Lower bounds from spin-reflection positivity for a 2×4 ladder in the attractive Hubbard model

The eight sites have one orbital each, and the 10 bonds are 1–2–3–4, 5–6–7–8, 1–5, 2–6, 3–7 and 4–8. The Hamiltonian is H = −t Σ hᵢⱼ + U Σ nᵢ↑nᵢ↓, where hᵢⱼ = Σσ (c†ᵢσ cⱼσ + h.c.) hops along a bond. Here t = 1 and U = −1, so energies are in units of t.

E(N) is the lowest energy of this finite lattice model with N electrons. We certify E(4) and its even neighbours.

Bounds are rounded outwards (lower ones down, upper ones up), unless marked ≈. Differences and percentages come from the printed numbers, and errors marked < are rounded up.

Every multiplet of 4 electrons has a state with two of each spin. Its amplitudes form a 28×28 matrix W, indexed by the up and down occupations a and b. H acts as L(W) = TW + WT + D∘W, where T is the one-body operator for two spinless fermions, ∘ multiplies entries and D(a, b) = −a·b. So D is minus a Gram matrix.

Replacing a Hermitian W by |W| can't raise that term and changes no other, so some lowest state has W₀ ⪰ 0 (Lieb). If W ≻ 0 and L(W) ⪰ eW, then E(4) tr(W₀W) = tr(W₀L(W)) ≥ e tr(W₀W). This matrix form of Barta's bound needs only 28×28 factorizations for 784 amplitudes. The one-electron levels are ±2.618, ±1.618, ±0.618 and ±0.382. W = 1 has L(W) = 2T − 2, so the lowest two give e ≈ 2×(−4.236) − 2 = −10.472. The best determinant found gives −8.97213 and a converged Lanczos vector −9.05243. Errors below are measured from the latter, as shares of the correlation energy between the two, 0.08030.

The matrix exp(−βT) is a number-projected BCS state, and multiplying its entries by exp(−gD), a Gutzwiller factor, keeps it positive. With tr W² = 1 and δ = 10⁻⁷ added to the diagonal, the largest e and the Rayleigh quotient bracket E(4) (a dash is below −100):

β | g = 0 | g = 0.05 | g = 0.1 | g = 0.2 | g = 0.3
0.3 | [−9.66, −6.1] | [−9.69, −6.0] | [−9.71, −5.8] | [−9.76, −5.5] | [−9.80, −5.3]
0.5 | [−9.41, −7.5] | [−9.44, −7.4] | [−9.46, −7.3] | [−9.51, −7.0] | [−9.56, −6.7]
0.7 | [−9.31, −8.25] | [−9.29, −8.18] | [−9.31, −8.09] | [−9.36, −7.9] | [−9.40, −7.6]
1.5 | [–, −8.95] | [−26, −8.963] | [−10.7, −8.963] | [−9.126, −8.92] | [−9.17, −8.84]
3 | [–, −8.985] | [−37, −9.015] | [−20, −9.035] | [−13.8, −9.0436] | [−11.7, −9.007]
10 | [–, −8.972] | [–, −9.003] | [–, −9.025] | [–, −9.038] | [–, −9.008]

The best lower bound here, at β = 1.5 and g = 0.2, errs by 92%, and the best upper bound, at β = 3 and g = 0.2, by 11%. The latter state's own lower bound is worse than that of W = 1. Lanczos vectors grown from W = 1 needn't be positive, so δ is tuned for their lower bounds.

steps | least eigenvalue of W | δ | E(4) ≥ | error | E(4) ≤ | error
4 | −0.04 | 0.1 | −9.33 | 346% | −8.341 | 886%
8 | −0.002 | 0.03 | −9.099 | 58% | −9.0483 | 5.1%
12 | 2×10⁻⁴ | 0.003 | −9.0571 | 5.8% | −9.05242 | 0.012%
16 | 2×10⁻⁴ | 10⁻⁴ | −9.05264 | 0.26% | −9.05243 | <0.02%

After 35 Lanczos steps, W's eigenvalues begin 0.989, 0.078, 0.076, 0.066 and 0.049. With δ = 10⁻⁷ it proves −9.05245 ≤ E(4) ≤ −9.05243, in 0.01 s. Other sectors go the same way.

N | size of W | free electrons | E(N) ≥ | E(N) ≤ | E(N) − E(N − 2)
2 | 8 | −5.236 | −5.4161 | −5.4160 | –
4 | 28 | −8.472 | −9.0525 | −9.0524 | [−3.6365, −3.6363]
6 | 56 | −9.708 | −11.0109 | −11.0108 | [−1.9585, −1.9583]
8 | 70 | −10.472 | −12.6329 | −12.6328 | [−1.6221, −1.6219]

So at N = 4 the next pair costs 1.6778 to 1.6782 more than the last, against 2.000 for free electrons.